From D towards DQG, one inequality at a time: triplet H₃SiP with Si–P at 3.8 Å, (6e, 5o)

The model geometry, chosen for the triplet, is C3v, with these bond lengths in Å: Si–P 2.26; each Si–H 1.49. Angle: H1–Si–H2 109°. From there Si–P is set to 3.8 Å, the pieces moving rigidly. H is the Coulomb Hamiltonian of 6 electrons in the 5 natural orbitals of a ³A″ CASSCF/cc-pVDZ solution, with 13 inner orbitals (10 a′, 3 a″) kept full. This finite model is defined by its integrals in double precision, and its lower bounds say nothing about the continuum.

Orbitals (Cs labels; main atomic weights):
1 (a′): mainly s; P 3s 81%
2 (a′): σ(Si–P); P 3p 52%, Si 3p 38%
3 (a′), 4 (a″): P 3p
5 (a′): σ*(Si–P); P 3p 48%, Si 3p 40%

The determinant Φ with occupations |22110⟩ and unpaired spins up lies at −631.2540 hartree. E is H's lowest triplet eigenvalue, in millihartree (mEh) from there, and −E will be called the correlation energy. Starting from the D lower bound, how much does each short violated inequality of type Q or G buy?

Energy bounds are rounded outwards (lower ones down, upper ones up). The gaps and percentages that follow come from the printed numbers, and are rounded up where marked ≤.

⟨H⟩ is linear in the one- and two-electron density matrices (the moments), so its minimum under conditions that every state obeys is a lower bound, here certified in interval arithmetic. The minimizing moments are called the optimum. With annihilators a, occupations n = a†a and their total N, ⟨B†B⟩ ≥ 0 for any linear combination B of monomials aa (D), a†a† (Q) or a†a (G). With S_z = S = 1, the sum rules are ⟨X(N↑ − 4)⟩ = ⟨X(N↓ − 2)⟩ = ⟨XS₊⟩ = 0 for X = 1 or a†a.

Full CI (24 ³A″ functions) gives a state Ψ with the leading weights |22110⟩ 0.604, |21111⟩ 0.209, |20112⟩ 0.186, |02112⟩ 0.00029 and occupations 1.999, 1.418, 1.000, 1.000, 0.583. Ψ proves E ≤ −83.8940 and is numerically exact, so a lower bound's gap to that is its own slack. D gives E ≥ −1063.6, a gap of 1168% of the correlation energy, and DQG gives E ≥ −83.8941 (≤ 0.00012%, in 0.09 s). Each step below finds a few monomials that expose a violation in the last optimum, imposes the condition on all their combinations (a small block of its matrix), and minimizes again. Progress is given as a share of the way from D to DQG. Moments are uncertified, and those of the D optimum include the occupations 2.984, 1.464, 0.622, 0.622, 0.309.

Step 1. The optimum violates G on orbitals 1 [mainly s] and 2 [σ(Si–P)]. For B = a†₁↑a₂↑, B†B = (1−n₁↑)n₂↑ = n₂↑ − n₁↑n₂↑ has the rounded mean 0.000 in Ψ, but −1.914 in that optimum. Then E ≥ −1010.3, up by 53.3, and 5.4% of the way.

Step 2. The optimum violates G on orbitals 1 [mainly s] and 4 [P 3p]. For B = a†₁↑a₄↑, B†B = (1−n₁↑)n₄↑ = n₄↑ − n₁↑n₄↑ has the rounded mean 0.000 in Ψ, but −1.707 in that optimum. Then E ≥ −968.0, up by 42.3, and 9.8% of the way.

Step 3. The optimum violates G on orbitals 1 [mainly s] and 3 [P 3p]. For B = a†₁↑a₃↑, B†B = (1−n₁↑)n₃↑ = n₃↑ − n₁↑n₃↑ has the rounded mean 0.000 in Ψ, but −2.967 in that optimum. Then E ≥ −854.8, up by 113.2, and 21% of the way.

Step 4. The optimum violates G on orbitals 1 [mainly s] and 5 [σ*(Si–P)]. For B = a†₁↑a₅↑, B†B = (1−n₁↑)n₅↑ = n₅↑ − n₁↑n₅↑ has the rounded mean 0.000 in Ψ, but −3.064 in that optimum. Then E ≥ −649.9, up by 204.9, and 42% of the way.

Step 5. The optimum violates G on orbitals 1 [mainly s], 2 [σ(Si–P)] and 5 [σ*(Si–P)]. Take B₁ = n₂↑ and B₂ = a†₅↑a₁↑.
rounded mean of | Ψ | after step 4
B₁†B₁ = n₂↑ | 0.761 | 1.313
B₂†B₂ = n₁↑(1−n₅↑) = n₁↑ − n₁↑n₅↑ | 0.656 | −0.118
B₁†B₂ = n₂↑a†₅↑a₁↑ | 0.002 | −1.421
The last column's −0.118 for B₂ is already impossible, and the cross term makes it worse. For B = B₁ + B₂, ⟨B†B⟩ = 1.313 − 0.118 − 2×1.421 = −1.647, against 1.421 in Ψ. Then E ≥ −644.3, up by 5.6, and 43% of the way.

Step 6. The optimum violates G on orbitals 1 [mainly s] and 2 [σ(Si–P)]. Take B₁ = a†₁↓a₂↓ and B₂ = a†₂↑a₁↑.
rounded mean of | Ψ | after step 5
B₁†B₁ = (1−n₁↓)n₂↓ = n₂↓ − n₁↓n₂↓ | 0.000 | 0.008
B₂†B₂ = n₁↑(1−n₂↑) = n₁↑ − n₁↑n₂↑ | 0.239 | −0.178
B₁†B₂ = a†₂↓a₁↓a†₂↑a₁↑ = a†₂↑a†₂↓a₁↓a₁↑ | 0.007 | −0.776
The last column's −0.178 for B₂ is already impossible, and the cross term makes it worse. For B = B₁ + B₂, ⟨B†B⟩ = 0.008 − 0.178 − 2×0.776 = −1.722, against 0.253 in Ψ. Then E ≥ −636.0, up by 8.3, and 44% of the way.

Step 7. The optimum violates G on orbital 1 [mainly s]. For B = a†₁↑a₁↓, B†B = (1−n₁↑)n₁↓ = n₁↓ − n₁↑n₁↓ has the rounded mean 0.000 in Ψ, but −0.621 in that optimum. Then E ≥ −577.1, up by 58.9, and 50% of the way.

Step 8. The optimum violates G on orbitals 2 [σ(Si–P)], 4 [P 3p] and 5 [σ*(Si–P)]. Take B₁ = a†₅↑a₄↑ and B₂ = a†₂↑a₄↑.
rounded mean of | Ψ | after step 7
B₁†B₁ = n₄↑(1−n₅↑) = n₄↑ − n₄↑n₅↑ | 0.656 | 0.113
B₂†B₂ = (1−n₂↑)n₄↑ = n₄↑ − n₂↑n₄↑ | 0.239 | −0.113
B₁†B₂ = −n₄↑a†₂↑a₅↑ | 0.277 | −0.601
The last column's −0.113 for B₂ is already impossible, and the cross term makes it worse. For B = B₁ + B₂, ⟨B†B⟩ = 0.113 − 0.113 − 2×0.601 = −1.202, against 1.449 in Ψ. Then E ≥ −568.5, up by 8.6, and 51% of the way.

Step 9. The optimum violates G on orbitals 2 [σ(Si–P)], 3 [P 3p] and 5 [σ*(Si–P)]. Take B₁ = a†₅↑a₃↑ and B₂ = a†₂↑a₃↑.
rounded mean of | Ψ | after step 8
B₁†B₁ = n₃↑(1−n₅↑) = n₃↑ − n₃↑n₅↑ | 0.656 | 0.286
B₂†B₂ = (1−n₂↑)n₃↑ = n₃↑ − n₂↑n₃↑ | 0.239 | −0.179
B₁†B₂ = −n₃↑a†₂↑a₅↑ | 0.277 | −1.033
The last column's −0.179 for B₂ is already impossible, and the cross term makes it worse. For B = B₁ + B₂, ⟨B†B⟩ = 0.286 − 0.179 − 2×1.033 = −1.959, against 1.449 in Ψ. Then E ≥ −545.0, up by 23.5, and 53% of the way.

Step 10. The optimum violates G on orbitals 1 [mainly s], 2 [σ(Si–P)] and 5 [σ*(Si–P)]. Take B₁ = n₅↑ and B₂ = a†₁↑a₂↑.
rounded mean of | Ψ | after step 9
B₁†B₁ = n₅↑ | 0.344 | 0.832
B₂†B₂ = (1−n₁↑)n₂↑ = n₂↑ − n₁↑n₂↑ | 0.000 | 0.000
B₁†B₂ = n₅↑a†₁↑a₂↑ | 0.000 | 0.957
In the last column B₂ has a mean square of about zero, which by Cauchy–Schwarz leaves no room for such a cross term. For B = B₁ − B₂, ⟨B†B⟩ = 0.832 + 0.000 − 2×0.957 = −1.082, against 0.344 in Ψ. Then E ≥ −527.5, up by 17.5, and 55% of the way.

Some later steps, taken in the same way:
step | type | the block's lowest eigenvalue | E ≥ | of the way | gap over −E
15 | G | −0.51 | −432.5 | 64% | 416%
20 | G | −0.61 | −374.6 | 70% | 347%
30 | Q | −0.36 | −309.0 | 77% | 268%
40 | Q | −0.33 | −239.0 | 84% | 185%

At step 10, withdrawing the block of step 1, 2, 3, 4, 5, 6, 7, 8, 9 or 10 would cost under 0.1, 200.4, 200.4, 14.6, 22.7, 4.0, 55.6, 37.1, 37.1 or 17.5 mEh. After step 40, the whole matrices still have an eigenvalue of −0.65 in Q and −1.0 in G.